A one-dimensional mixture of three Bose gases and one Fermi gas with contact repulsion

Spinless particles fill an infinite line, with ħ = 1, total density 1 and pair potentials λc δ(x − x′). We bound the ground-state energy per particle, E, at λ = 0.02, 0.2, 1 and 5.

Species | Density | Mass | c with A | c with B | c with C | c with D
A (boson) | 0.1 | 1 | 5 | 2 | 1 | 1
B (boson) | 0.6 | 1 | 2 | 5 | 1 | 7
C (boson) | 0.1 | 1 | 1 | 1 | 5 | 3
D (fermion) | 0.2 | 1 | 1 | 7 | 3 | –

Bounds on E and e(γ) are rounded outwards (lower ones down, upper ones up). Gaps come from the printed numbers.

A Lieb–Liniger gas of density n, inverse mass μ and coupling g has the energy density μn³e(γ)/2, with γ = g/(μn). Here e rises from γ at weak coupling to π²/3, and is enclosed from its integral equation, at the unrounded γ. The lowest state of any symmetry is bosonic, so this is a lower bound for any set of species that share μ and g. Split H into such pieces, where the μ's of those that hold a species add to at most its 1/mass, and the g's of those that hold a pair to at most its λc. The pieces' energies add to a lower bound. Like fermions never meet, so their coupling counts as ∞.

λ | Piece | n | μ | g | γ | e(γ) ≥ | Energy
0.02 | ABCD | 1 | 0.072 | 0.02 | 0.278 | 0.2206 | 0.00794
0.02 | AB | 0.7 | 0.72 | 0.02 | 0.0397 | 0.03642 | 0.00450
0.02 | BD | 0.8 | 0.17 | 0.06 | 0.441 | 0.3293 | 0.01433
0.02 | CD | 0.3 | 0.025 | 0.04 | 5.33 | 1.822 | 0.00061
0.02 | A | 0.1 | 0.208 | 0.06 | 2.88 | 1.321 | 0.00014
0.02 | C | 0.1 | 0.903 | 0.04 | 0.443 | 0.3304 | 0.00015
0.02 | D | 0.2 | 0.733 | ∞ | ∞ | 3.289 | 0.00964
So E ≥ 0.0373. Unused coupling: BD 0.06.
0.2 | ABCD | 1 | 0.26 | 0.2 | 0.769 | 0.5206 | 0.0677
0.2 | BD | 0.8 | 0.74 | 0.8 | 1.35 | 0.8000 | 0.1516
0.2 | A | 0.1 | 0.74 | 0.8 | 10.8 | 2.365 | 0.0009
0.2 | C | 0.1 | 0.74 | 0.8 | 10.8 | 2.365 | 0.0009
So E ≥ 0.221. Unused coupling: AB 0.2, BD 0.4, CD 0.4.
1 | ABCD | 1 | 0.29 | 1 | 3.45 | 1.463 | 0.2121
1 | BD | 0.8 | 0.71 | 4 | 7.04 | 2.047 | 0.3721
1 | A | 0.1 | 0.71 | 4 | 56.3 | 3.068 | 0.0011
1 | C | 0.1 | 0.71 | 4 | 56.3 | 3.068 | 0.0011
So E ≥ 0.586. Unused coupling: AB 1, BD 2, CD 2.
5 | ABCD | 1 | 0.57 | 5 | 8.77 | 2.2157 | 0.6315
5 | BD | 0.8 | 0.428 | 20 | 58.4 | 3.0759 | 0.3370
5 | A | 0.1 | 0.43 | 20 | 465 | 3.2617 | 0.0007
5 | C | 0.1 | 0.43 | 20 | 465 | 3.2617 | 0.0007
5 | D | 0.2 | 0.002 | ∞ | ∞ | 3.2898 | 0.00003
So E ≥ 0.96. Unused coupling: AB 5, BD 10, CD 10.

From above, a group of species shares one Lieb–Liniger wavefunction, with μ averaged over its particles and g over its pairs. Groups that overlap are independent, and add the mean field λc n n′ for each two of their species. Separate domains divide the line; n is then the density inside one, and its energy is weighted by its share.

λ | Group | Domain (share) | n | μ | g | γ | e(γ) ≤ | Energy
0.02 | A | 1 (1) | 0.1 | 1 | 0.1 | 1.00 | 0.6393 | 0.00032
0.02 | B | 1 (1) | 0.6 | 1 | 0.1 | 0.167 | 0.1396 | 0.01508
0.02 | C | 1 (1) | 0.1 | 1 | 0.1 | 1.00 | 0.6393 | 0.00032
0.02 | D | 1 (1) | 0.2 | 1 | ∞ | ∞ | 3.290 | 0.01316
Mean field adds 0.02220, so E ≤ 0.0511.
0.2 | A | 1 (0.4) | 0.25 | 1 | 1 | 4.00 | 1.585 | 0.0050
0.2 | D | 1 (0.4) | 0.5 | 1 | ∞ | ∞ | 3.290 | 0.0823
0.2 | B | 2 (0.6) | 1 | 1 | 1 | 1.00 | 0.6393 | 0.1918
0.2 | C | 2 (0.6) | 1/6 | 1 | 1 | 6.00 | 1.919 | 0.0027
Mean field adds 0.0300, so E ≤ 0.312.
1 | A | 1 (0.31) | 10/31 | 1 | 5 | 15.5 | 2.591 | 0.0135
1 | D | 1 (0.31) | 20/31 | 1 | ∞ | ∞ | 3.290 | 0.1369
1 | B | 2 (0.69) | 20/23 | 1 | 5 | 5.75 | 1.885 | 0.4276
1 | C | 2 (0.69) | 10/69 | 1 | 5 | 34.5 | 2.941 | 0.0031
Mean field adds 0.1515, so E ≤ 0.733.
5 | ABC | 1 (0.78) | 40/39 | 1 | 285/16 | 17.4 | 2.654 | 1.117
5 | D | 2 (0.22) | 10/11 | 1 | ∞ | ∞ | 3.290 | 0.272
So E ≤ 1.39.

Method | λ = 0.02 | λ = 0.2 | λ = 1 | λ = 5
E ≥, pieces of one species (0.04 s per λ) | 0.0288 | 0.115 | 0.251 | 0.33
E ≥, pieces of up to two species (0.1 s) | 0.0350 | 0.196 | 0.506 | 0.75
E ≥, pieces of up to three species (0.2 s) | 0.0372 | 0.220 | 0.579 | 0.90
E ≥, pieces of up to four species (0.2 s) | 0.0373 | 0.221 | 0.586 | 0.96
E ≤, all independent | 0.0511 | 0.338 | 1.362 | 5.89
E ≤, one group | 1.6450 | 1.645 | 1.645 | 1.65
E ≤, all apart | 0.1079 | 0.437 | 0.992 | 1.46
E ≤, best grouping | 0.0511 | 0.312 | 0.733 | 1.39
best gap/upper bound | 27% | 29% | 20% | 31%